Quantum bond vibrations in a C₁₈H₁₄ skeleton with one five-membered ring, one six-membered ring and one seven-membered ring

In a Su–Schrieffer–Heeger model without Coulomb terms, 18 π electrons in all, each of spin ½, move on 18 carbon atoms, bonded along 1–2–3–4–5–6–7–8–9–3, 4–13–14–15–16–17–18–13, 6–12–11–10–7. The one-electron matrix h has −t on each of the 20 bonds, and each t is the coordinate of its own untruncated oscillator, with the potential (t − 1)²/κ and the quantum ω. In units of an unstrained bond's hopping, κ = 1 and ω = 0.05. Enclose the ground energy E, counted from the free oscillators' zero-point energy.

Bounds are rounded outwards (lower ones down, upper ones up), and both terms of a bond's energy are rounded so as to lower it. The tables' gaps come from the printed numbers.

At t = 1, det(x + h) = (x − 1)²(x + 1)²(x¹⁴ − 18x¹² + 126x¹⁰ − 2x⁹ − 433x⁸ + 20x⁷ + 756x⁶ − 64x⁵ − 621x⁴ + 70x³ + 190x² − 16x − 16). The occupied Hückel levels are −2.413, −2.138, −1.852, −1.447, −1.164, −1.000, −1.000, −0.669, −0.430, which before rounding give −24.225. A Lewis structure that doubles 1–2, 3–9, 4–5, 6–12, 7–8, 10–11, 13–18, 14–15, 16–17, at t = 2, gives E ≤ −9·3 = −27.

At any geometry the electrons' energy is at least −tr|X|, with X = h − μ, and tr|X| ≤ tr(A + XA⁻¹X)/2 for every matrix A > 0. That is quadratic in the t's, so H lies above a set of softened harmonic oscillators. For μ = 0 and a diagonal A, each atom adds −A/2. A bond gains −ct², with c the mean of 1/A on its two atoms, and its ground energy is −c/(1 − κc) + (ω/2)(√(1 − κc) − 1).
A = 2.5, as in McClelland's bound, gives E ≥ −18·1.25 − 20(0.6667 + 0.0057) = −35.948. Better, take A = 1.9 on the one atom with one bond, 2.4 on the twelve atoms with two bonds and 2.8 on the five atoms with three bonds:
one bond of type 1–2: c = 215/456, 1 − κc = 241/456, energy −0.8922 − 0.0069
seven bonds of type 2–2: c = 5/12, 1 − κc = 7/12, energy −0.7143 − 0.006
nine bonds of type 2–3: c = 65/168, 1 − κc = 103/168, energy −0.6311 − 0.0055
three bonds of type 3–3: c = 5/14, 1 − κc = 9/14, energy −0.5556 − 0.005
So E ≥ −(1·1.9 + 12·2.4 + 5·2.8)/2 − 1·0.8991 − 7·0.7203 − 9·0.6366 − 3·0.5606 = −35.7024.

From above, relaxing the bonds to t = 1 + κp, with p the bond order, moves the levels to −3.77, −3.41, −2.97, −2.36, −2.01, −1.68, −1.63, −1.17, −0.76, at an elastic cost of 7.654. From the unrounded levels, that determinant gives E ≤ −31.837, and mixing in states with one phonon and one electron–hole pair gives E ≤ −31.879 (50 ms). The unrounded levels' HOMO–LUMO gap goes from 0.736 to 1.332. The tables give upper minus lower bound relative to the upper bound's gain over Hückel, here 7.654. The choice A = |X|, with μ at the Fermi level, makes the inequality exact at one geometry. At the relaxed one its diagonal is 1.80, 2.27, 2.33, 2.37, 2.03, 2.40, 2.39, 2.08, 2.12, 2.05, 2.16, 2.04, 2.47, 2.16, 2.23, 2.19, 2.23, 2.16. The first two rows are worked above, and each later bound is a separate certificate with a full matrix A.
A | E ≥ | gap
a number | −35.948 | 53%
by number of bonds | −35.7024 | 50%
|X| with every t ≈ 1.60 | −32.830 | 12%
|X| at the relaxed geometry | −32.027 | 1.9%
optimized (0.1 s) | −32.024 | 1.9%

At the relaxed geometry the comparison potential touches the true one and is convex, so for classical nuclei that geometry is the global minimum (to 10⁻⁶ in energy). The optimized A leaves frequencies of 0.38 to 0.80 times ω. Against the determinant it loses 0.187, 1.5% of that in the potential's minimum and 98.5% in zero-point energy, while the phonon admixture gains 0.042. Uncertified:
bonds | Hückel p | relaxed t | mean t in the lower bound
1–2 | 0.89 | 1.93 | 1.92
2–3 | 0.44 | 1.35 | 1.36
3–4 | 0.53 | 1.56 | 1.55
3–9, 5–6 | 0.59 | 1.60 | 1.60
4–5 | 0.63 | 1.64 | 1.64
4–13 | 0.39 | 1.33 | 1.33
6–7 | 0.41 | 1.35 | 1.36
6–12 | 0.59 | 1.60 | 1.59
7–8 | 0.57 | 1.58 | 1.57
7–10 | 0.60 | 1.62 | 1.61
8–9, 14–15, 17–18 | 0.68 | 1.68 | 1.68
10–11 | 0.65 | 1.65 | 1.64
11–12, 15–16, 16–17 | 0.66 | 1.66 | 1.66
13–14, 13–18 | 0.61 | 1.63 | 1.62

one change | range of relaxed t | E ≥, relaxed A | E ≥, optimized A | E ≤ | gap
ω = 0.03 | as above | −31.951 | −31.950 | −31.862 | 1.2%
ω = 0.3 | as above | −32.977 | −32.896 | −32.059 | 11%
ω = 0.5 | as above | −33.736 | −33.545 | −32.179 | 17%
ω = 1 | as above | −35.635 | −35.049 | −32.418 | 32%
κ = 0.1 | 1.04 to 1.09 | −25.006 | −25.006 | −24.988 | 2.4%
κ = 0.2 | 1.08 to 1.18 | −25.787 | −25.786 | −25.751 | 2.3%
κ = 0.3 | 1.11 to 1.27 | −26.567 | −26.566 | −26.515 | 2.2%
κ = 1.2 | 1.38 to 2.13 | −33.593 | −33.587 | −33.416 | 1.9%
κ = 1.5 | 1.45 to 2.42 | unstable | −35.944 | −35.725 | 1.9%